Density-matrix conditions for a 10-site piece of the triangular lattice in the Hubbard model

The sites, with one orbital each, lie on a triangular grid:

   1
 2   3   4   5
       6       7
     8   9  10

The 13 nearest-neighbour bonds are 1–2–3–4–5, 8–9–10, 1–3, 3–6, 4–6, 5–7, 6–8, 6–9 and 7–10. The Hamiltonian is H = −t Σ hᵢⱼ + U Σ nᵢ↑nᵢ↓, where hᵢⱼ = Σσ (c†ᵢσ cⱼσ + h.c.) hops along a bond. Here t = −1 and U = 8, so energies are in units of |t|.

We bound E₀, the lowest energy of this finite lattice model with 11 electrons and any spin, by minimizing ⟨H⟩ under conditions that every two-electron density matrix obeys. The dual solutions are verified in interval arithmetic.

Bounds are rounded outwards (lower ones down, upper ones up). Gaps, gains and their percentages come from the printed numbers.

The one-electron levels are −2, −1.744, −1.414, −1, −0.844, −0.243, 1, 1.414, 1.909 and 2.923, so 11 free electrons leave an open shell, with one in the orbital at −0.243. The best determinant found gives E₀ ≤ 3.504 and a Lanczos vector of spin 1/2 over 52,920 determinants gives E₀ ≤ 1.739, a correlation energy of 1.765.

Averaged over spin rotations and the symmetry (1↔2), the one- and two-electron density matrices have 1883 distinct entries, which fix ⟨H⟩ and are tied by ⟨Σnᵢ⟩ = 11 and ⟨c†c(Σnᵢ − 11)⟩ = 0. Condition D asks for ⟨A†A⟩ ≥ 0 for every combination A of products cc, which gives blocks of 55 singlet and 45 triplet pairs. Alone, it lets all 55 electron pairs take the ground state of two electrons with the one-body terms divided by 10. That energy is at least −0.3567 for a singlet and −0.3745 for a triplet, so E₀ ≥ 55×(−0.3745) = −20.5975. This puts 5.50 electrons in one orbital.

Q does the same for c†c†, and G for c†c less a constant, with 100 charge and 100 spin operators. T1 and T2 ask for ⟨A†A + AA†⟩ ≥ 0 with A made of ccc or of c†cc, in which three-electron terms cancel. Here their terms lie on at most two sites or on one of the 18 connected triples. Symmetry splits the blocks further.

conditions | largest block | seconds | E₀ ≥ | gap/correlation energy
DQ | 46 | 1.9 | −2.565 | 244%
DG | 82 | 4.0 | −0.426 | 123%
DQG | 82 | 4.3 | 0.495 | 70%
DQG + T1 | 104 | 5.3 | 0.979 | 43%
DQG + T2 terms within a bond | 82 | 4.5 | 0.672 | 60%
DQG + T2 terms on any two sites | 228 | 7.1 | 1.090 | 37%
DQG + T1 + T2 | 321 | 17 | 1.297 | 25%

The optima found violate the missing conditions by these lowest eigenvalues, for A with a unit vector of coefficients over distinct products of spin orbitals.

optimum | Q (singlet, triplet) | G (charge, spin) | T1 (spin ½, 3/2) | T2 (spin ½, 3/2)
D | −4.5, −1.8 | −25, −6.4 | −4.1, −1.5 | −17, −3.8
DQ | imposed | −0.64, −0.78 | −0.16, −0.088 | −0.75, −0.77
DG | −0.19, −0.056 | imposed | −0.14, −0.017 | −0.19, −0.097
DQG | imposed | imposed | −0.049, −0.026 | −0.078, −0.058
DQG + T1 | imposed | imposed | imposed | −0.046, −0.059

A most violated T2 operator at the DQG optimum has 3%, 76% and 21% of its weight on one, two and three sites. Of the 0.802 that T1 and T2 gain together, T1 alone brings 60% and T2 within bonds 22%. Taking one block out of DQG lowers its unrounded bound by 0.862 for Q's singlets, 0.493 for G's spin block, 0.189 for D's singlets, 0.133 for G's charge block and 0.010 for Q's triplets, and by under 0.001 for D's triplets. Some of the uncertified optimal moments compare with the symmetry-averaged trial state's as follows.

moment | DQ | DQG | all five | trial state
⟨n₁⟩ | 1.110 | 1.103 | 1.100 | 1.095
⟨n₃⟩ | 1.121 | 1.145 | 1.189 | 1.213
⟨n₄⟩ | 1.096 | 1.104 | 1.118 | 1.136
⟨n₅⟩ | 1.079 | 1.064 | 1.041 | 1.026
⟨n₆⟩ | 1.120 | 1.142 | 1.181 | 1.211
⟨n₁↑n₁↓⟩ | 0.119 | 0.124 | 0.127 | 0.123
⟨n₃↑n₃↓⟩ | 0.130 | 0.170 | 0.228 | 0.256
⟨n₄↑n₄↓⟩ | 0.110 | 0.134 | 0.158 | 0.179
⟨n₅↑n₅↓⟩ | 0.094 | 0.087 | 0.074 | 0.058
⟨n₆↑n₆↓⟩ | 0.131 | 0.170 | 0.221 | 0.255
⟨h₁₂⟩ | −1.269 | −0.911 | −0.892 | −0.987
⟨h₁₃⟩ | −0.725 | −0.655 | −0.634 | −0.566
⟨h₃₄⟩ | −0.835 | −0.729 | −0.802 | −0.873
⟨h₃₆⟩ | −0.703 | −0.680 | −0.767 | −0.812
⟨h₄₅⟩ | −0.886 | −0.707 | −0.668 | −0.488
⟨S₁·S₂⟩ | −1.205 | −0.457 | −0.448 | −0.566
⟨S₁·S₃⟩ | −0.364 | −0.157 | −0.121 | −0.061
⟨S₃·S₄⟩ | −0.500 | −0.215 | −0.222 | −0.254
⟨S₃·S₆⟩ | −0.337 | −0.154 | −0.145 | −0.124
natural occupation 5 | 1.744 | 1.551 | 1.528 | 1.492
natural occupation 6 | 1.259 | 1.210 | 1.180 | 1.016
natural occupation 7 | 0.207 | 0.493 | 0.500 | 0.512

As the electron number N varies, the first three rungs give these lower bounds.

N | best determinant | trial spin | E₀ ≤ | DQ | DG | DQG | last gap/correlation energy
7 | −6.525 | 1/2 | −7.494 | −9.619 | −8.375 | −8.252 | 78%
8 | −5.616 | 0 | −6.689 | −9.859 | −8.121 | −7.896 | 112%
9 | −4.218 | 1/2 | −5.418 | −9.439 | −7.077 | −6.861 | 120%
10 | −2.500 | 0 | −3.504 | −7.539 | −4.611 | −4.454 | 95%
11 | 3.504 | 1/2 | 1.739 | −2.565 | −0.426 | 0.495 | 70%
12 | 10.285 | 0 | 8.004 | 4.237 | 4.732 | 7.035 | 42%
13 | 17.404 | 1/2 | 15.152 | 12.326 | 10.849 | 14.424 | 32%